Anticommutators of three-fermion operators for the Hubbard model on a graph of six sites and ten bonds

The number of electrons is free. H is the hopping below for each spin, plus U(n↑ − ½)(n↓ − ½) on each site. Enclose the lowest eigenvalue E₀ for
  (a) the hopping (−2c₁†c₂ − 2c₁†c₃ − 3c₂†c₃ − c₂†c₄ − c₂†c₅ − c₃†c₄ − c₃†c₅ − 3c₄†c₅ − 2c₄†c₆ − 2c₅†c₆ + h.c.), with U = 24, 8, 8, 8, 8, 24 site by site
  (b) the hopping (−c₁†c₂ − c₁†c₃ − 4c₂†c₃ − 3c₂†c₄ − 3c₂†c₅ − 3c₃†c₄ − 3c₃†c₅ − 4c₄†c₅ − c₄†c₆ − c₅†c₆ + h.c.), with U = 16
  (c) the hopping (−3c₁†c₂ − 3c₁†c₃ − 2c₂†c₃ − 3c₂†c₄ − 3c₂†c₅ − 3c₃†c₄ − 3c₃†c₅ − 2c₄†c₅ − 3c₄†c₆ − 3c₅†c₆ + h.c.), with U = 8
  (d) the hopping (−c₁†c₂ − c₁†c₃ − 4c₂†c₃ − 2c₂†c₄ − 2c₂†c₅ − 2c₃†c₄ − 2c₃†c₅ − 4c₄†c₅ − c₄†c₆ − c₅†c₆ + h.c.), with U = 8

Bounds are rounded outwards (lower ones down, upper ones up). Percentages come from the rounded numbers as printed.

(a) For the annihilator χ of one site and spin, let ζ = 2n − 1 for the opposite spin there. Let η be (U/8)ζχ plus each neighbour's annihilator times a share of that bond's hopping. Then η†η + ηη† is the number r², the sum of the squared coefficients. With A = rχ + η and B = rχ − η, A†A + BB† = 2r(r + K), where K is the site's shares of the bonds plus half its interaction. So K ≥ −r. Take
  at c₁, η = 3ζc₁ − (3/2)c₂ − (3/2)c₃, r² = 9 + 9/4 + 9/4 = 27/2
  at c₂, η = ζc₂ − (1/2)c₁ − (3/2)c₃ − (1/2)c₄ − (1/2)c₅, r² = 1 + 1/4 + 9/4 + 1/4 + 1/4 = 4
  at c₃, η = ζc₃ − (1/2)c₁ − (3/2)c₂ − (1/2)c₄ − (1/2)c₅, r² = 1 + 1/4 + 9/4 + 1/4 + 1/4 = 4
  at c₄, η = ζc₄ − (1/2)c₂ − (1/2)c₃ − (3/2)c₅ − (1/2)c₆, r² = 1 + 1/4 + 1/4 + 9/4 + 1/4 = 4
  at c₅, η = ζc₅ − (1/2)c₂ − (1/2)c₃ − (3/2)c₄ − (1/2)c₆, r² = 1 + 1/4 + 1/4 + 9/4 + 1/4 = 4
  at c₆, η = 3ζc₆ − (3/2)c₄ − (3/2)c₅, r² = 9 + 9/4 + 9/4 = 27/2
Each bond's two shares add up to its hopping, so H is the sum of the K over sites and spins, and E₀ ≥ −2(3√6/2 + 2 + 2 + 2 + 2 + 3√6/2) = −16 − 6√6 ≥ −30.6970.

For an upper bound, use a product of dimers, between which hopping has mean 0. A dimer with hopping t and repulsions U and U′ has the ground-state energy −√(4t² + (U + U′)²/16), and a lone electron has −U/4. Take the dimers 2–3 and 4–5, and one electron on each remaining site. Then E₀ ≤ −√(36 + 16) − √(36 + 16) − 6 − 6 = −12 − 4√13 ≤ −26.4222.

Hence −30.6970 ≤ E₀ ≤ −26.4222, a gap of 67% of the trial energy's depth below the level of separate atoms (at −20). Numerically (uncertified) E₀ ≈ −27.4562, so the lower bound has 76% of the slack.

(b) Take
  at c₁, η = 2ζc₁ − (1/2)c₂ − (1/2)c₃, r² = 4 + 1/4 + 1/4 = 9/2
  at c₂, η = 2ζc₂ − (1/2)c₁ − 2c₃ − (3/2)c₄ − (3/2)c₅, r² = 4 + 1/4 + 4 + 9/4 + 9/4 = 51/4
  at c₃, η = 2ζc₃ − (1/2)c₁ − 2c₂ − (3/2)c₄ − (3/2)c₅, r² = 4 + 1/4 + 4 + 9/4 + 9/4 = 51/4
  at c₄, η = 2ζc₄ − (3/2)c₂ − (3/2)c₃ − 2c₅ − (1/2)c₆, r² = 4 + 9/4 + 9/4 + 4 + 1/4 = 51/4
  at c₅, η = 2ζc₅ − (3/2)c₂ − (3/2)c₃ − 2c₄ − (1/2)c₆, r² = 4 + 9/4 + 9/4 + 4 + 1/4 = 51/4
  at c₆, η = 2ζc₆ − (1/2)c₄ − (1/2)c₅, r² = 4 + 1/4 + 1/4 = 9/2
So E₀ ≥ −2(3√2/2 + √51/2 + √51/2 + √51/2 + √51/2 + 3√2/2) = −6√2 − 4√51 ≥ −37.0510.

Take the dimers 2–3 and 4–5, and one electron on each remaining site. Then E₀ ≤ −√(64 + 64) − √(64 + 64) − 4 − 4 = −8 − 16√2 ≤ −30.6274.

Hence −37.0510 ≤ E₀ ≤ −30.6274, a gap of 97% of the trial energy's depth below the level of separate atoms (at −24). Numerically E₀ ≈ −31.7898, so the lower bound has 82% of the slack.

(c) Take
  at c₁, η = ζc₁ − c₂ − c₃, r² = 1 + 1 + 1 = 3
  at c₂, η = ζc₂ − 2c₁ − c₃ − (3/2)c₄ − (3/2)c₅, r² = 1 + 4 + 1 + 9/4 + 9/4 = 21/2
  at c₃, η = ζc₃ − 2c₁ − c₂ − (3/2)c₄ − (3/2)c₅, r² = 1 + 4 + 1 + 9/4 + 9/4 = 21/2
  at c₄, η = ζc₄ − (3/2)c₂ − (3/2)c₃ − c₅ − 2c₆, r² = 1 + 9/4 + 9/4 + 1 + 4 = 21/2
  at c₅, η = ζc₅ − (3/2)c₂ − (3/2)c₃ − c₄ − 2c₆, r² = 1 + 9/4 + 9/4 + 1 + 4 = 21/2
  at c₆, η = ζc₆ − c₄ − c₅, r² = 1 + 1 + 1 = 3
So E₀ ≥ −2(√3 + √42/2 + √42/2 + √42/2 + √42/2 + √3) = −4√3 − 4√42 ≥ −32.8512.

Take the dimers 1–2, 3–5 and 4–6. Then E₀ ≤ −√(36 + 16) − √(36 + 16) − √(36 + 16) = −6√13 ≤ −21.6333.

Hence −32.8512 ≤ E₀ ≤ −21.6333, a gap of 116% of the trial energy's depth below the level of separate atoms (at −12). Numerically E₀ ≈ −25.2785, so the lower bound has 68% of the slack.

(d) Take
  at c₁, η = ζc₁ − (1/2)c₂ − (1/2)c₃, r² = 1 + 1/4 + 1/4 = 3/2
  at c₂, η = ζc₂ − (1/2)c₁ − 2c₃ − c₄ − c₅, r² = 1 + 1/4 + 4 + 1 + 1 = 29/4
  at c₃, η = ζc₃ − (1/2)c₁ − 2c₂ − c₄ − c₅, r² = 1 + 1/4 + 4 + 1 + 1 = 29/4
  at c₄, η = ζc₄ − c₂ − c₃ − 2c₅ − (1/2)c₆, r² = 1 + 1 + 1 + 4 + 1/4 = 29/4
  at c₅, η = ζc₅ − c₂ − c₃ − 2c₄ − (1/2)c₆, r² = 1 + 1 + 1 + 4 + 1/4 = 29/4
  at c₆, η = ζc₆ − (1/2)c₄ − (1/2)c₅, r² = 1 + 1/4 + 1/4 = 3/2
So E₀ ≥ −2(√6/2 + √29/2 + √29/2 + √29/2 + √29/2 + √6/2) = −2√6 − 4√29 ≥ −26.4397.

Take the dimers 2–3 and 4–5, and one electron on each remaining site. Then E₀ ≤ −√(64 + 16) − √(64 + 16) − 2 − 2 = −4 − 8√5 ≤ −21.8885.

Hence −26.4397 ≤ E₀ ≤ −21.8885, a gap of 46% of the trial energy's depth below the level of separate atoms (at −12). Numerically E₀ ≈ −22.5947, so the lower bound has 84% of the slack.